Exact dimer ground states of a spin-(½, ½, 5/2, 5/2) chain with two dimers per cell

Each cell n ∈ ℤ has spins aₙ, bₙ, cₙ and dₙ of lengths ½, ½, 5/2 and 5/2 (ħ = 1), in that order. With Tₙ = aₙ + bₙ and Uₙ = cₙ + dₙ,

H = D + λV, D = Σₙ [0.5 Tₙ² + Uₙ²], V = Σₙ [cₙ·Tₙ + bₙ₊₁·Uₙ].

Singlets on these dimers have energy 0. Bracket the range −λ₋ ≤ λ ≤ λ₊ in which no state is lower.

Bounds are rounded outwards (lower ones down, upper ones up), but values after ≈ are rounded to the nearest. Percentages come from the printed bounds.

If C is a spin, or a sum of spins, outside a dimer of total spin T, and has length at most ℓ, then −r T²/2 ≤ C·T ≤ ℓ T²/2, with r = 1 for ℓ = ½ and ℓ + 1 otherwise, the triplet being the worst case. H ≥ 0 as long as each dimer's term in D pays for its terms in λV.

For λ > 0, the terms of V, grouped by dimer, obey cₙ·Tₙ ≥ −(7/2) Tₙ²/2 and bₙ₊₁·Uₙ ≥ −Uₙ²/2, so λ₊ ≥ 2/7.

Any state with ⟨λV⟩ < 0 wins once |λ| > ⟨D⟩/|⟨V⟩|. Trial states that gained little or nothing are left out. As a product state that repeats every two cells, couple a₁ + d₁ (spin 3) with c₁ to total spin ½, pointing up, so that ⟨a₁·c₁⟩ = −5/3, ⟨c₁·d₁⟩ = −25/3, ⟨aᶻ₁⟩ = 2/9, ⟨dᶻ₁⟩ = 10/9 and ⟨cᶻ₁⟩ = −5/6; likewise a₂ + d₂ with c₂, pointing down; point b₁ up and b₂ down. Per cell this has ⟨D⟩ = 61/36 and ⟨V⟩ = −20/9, so λ₊ ≤ 61/80 ≈ 0.7625. The best state of a finite run, with singlets elsewhere, gives λ₊ ≤ 0.6527 on a₁…d₁ (total spin 1) and 0.6433 on a₁…b₂ (1). Matrix-product states of bond dimension χ give λ₊ ≤ 1.6914/2.7085 ≤ 0.6245 (χ = 8) and 1.4065/2.3016 ≤ 0.6111 (χ = 16). Sharing each term among its copies in a cluster, equally or optimally, gives these lower bounds on λ₊:

best cluster tried of each length | equal shares | optimized | short of 0.6111 by | time
c₁…c₂ | 0.285 | 0.285 | 53% | 0.06 s
a₁…b₂ | 0.429 | 0.6044 | 1.1% | 0.05 s
d₁…b₃ | 0.429 | 0.6044 | 1.1% | 0.2 s

So 0.6044 ≤ λ₊ ≤ 0.6111. The lower bound comes from the row a₁…b₂, and the upper from the state with χ = 16, by separate certificates that are not printed.

For λ < 0, the terms of −V, grouped by dimer, obey −cₙ·Tₙ ≥ −(5/2) Tₙ²/2 and −bₙ₊₁·Uₙ ≥ −(1/2) Uₙ²/2, so λ₋ ≥ 2/5.

As a product state that repeats every cell, couple a₁ + c₁ (spin 3) with d₁ to total spin ½, pointing up, so that ⟨a₁·d₁⟩ = −5/3, ⟨c₁·d₁⟩ = −25/3, ⟨aᶻ₁⟩ = 2/9, ⟨cᶻ₁⟩ = 10/9 and ⟨dᶻ₁⟩ = −5/6; point b₁ up. Per cell this has ⟨D⟩ = 61/36 and ⟨V⟩ = 35/18, so λ₋ ≤ 61/70 ≈ 0.8714. Finite runs give λ₋ ≤ 0.7395 on a₁…d₁ (total spin 1) and 0.7305 on a₁…b₂ (1). Matrix-product states give λ₋ ≤ 1.5495/2.1694 ≤ 0.7143 (χ = 8) and 1.5413/2.1603 ≤ 0.7135 (χ = 16). Clusters give these lower bounds on λ₋:

best cluster tried of each length | equal shares | optimized | short of 0.7135 by | time
c₁…c₂ | 0.3999 | 0.3999 | 44% | 0.06 s
a₁…b₂ | 0.473 | 0.7098 | 0.52% | 0.04 s
d₁…b₃ | 0.473 | 0.7098 | 0.52% | 0.2 s

So 0.7098 ≤ λ₋ ≤ 0.7135. The lower bound comes from the row a₁…b₂, and the upper from the state with χ = 16, by separate certificates that are not printed.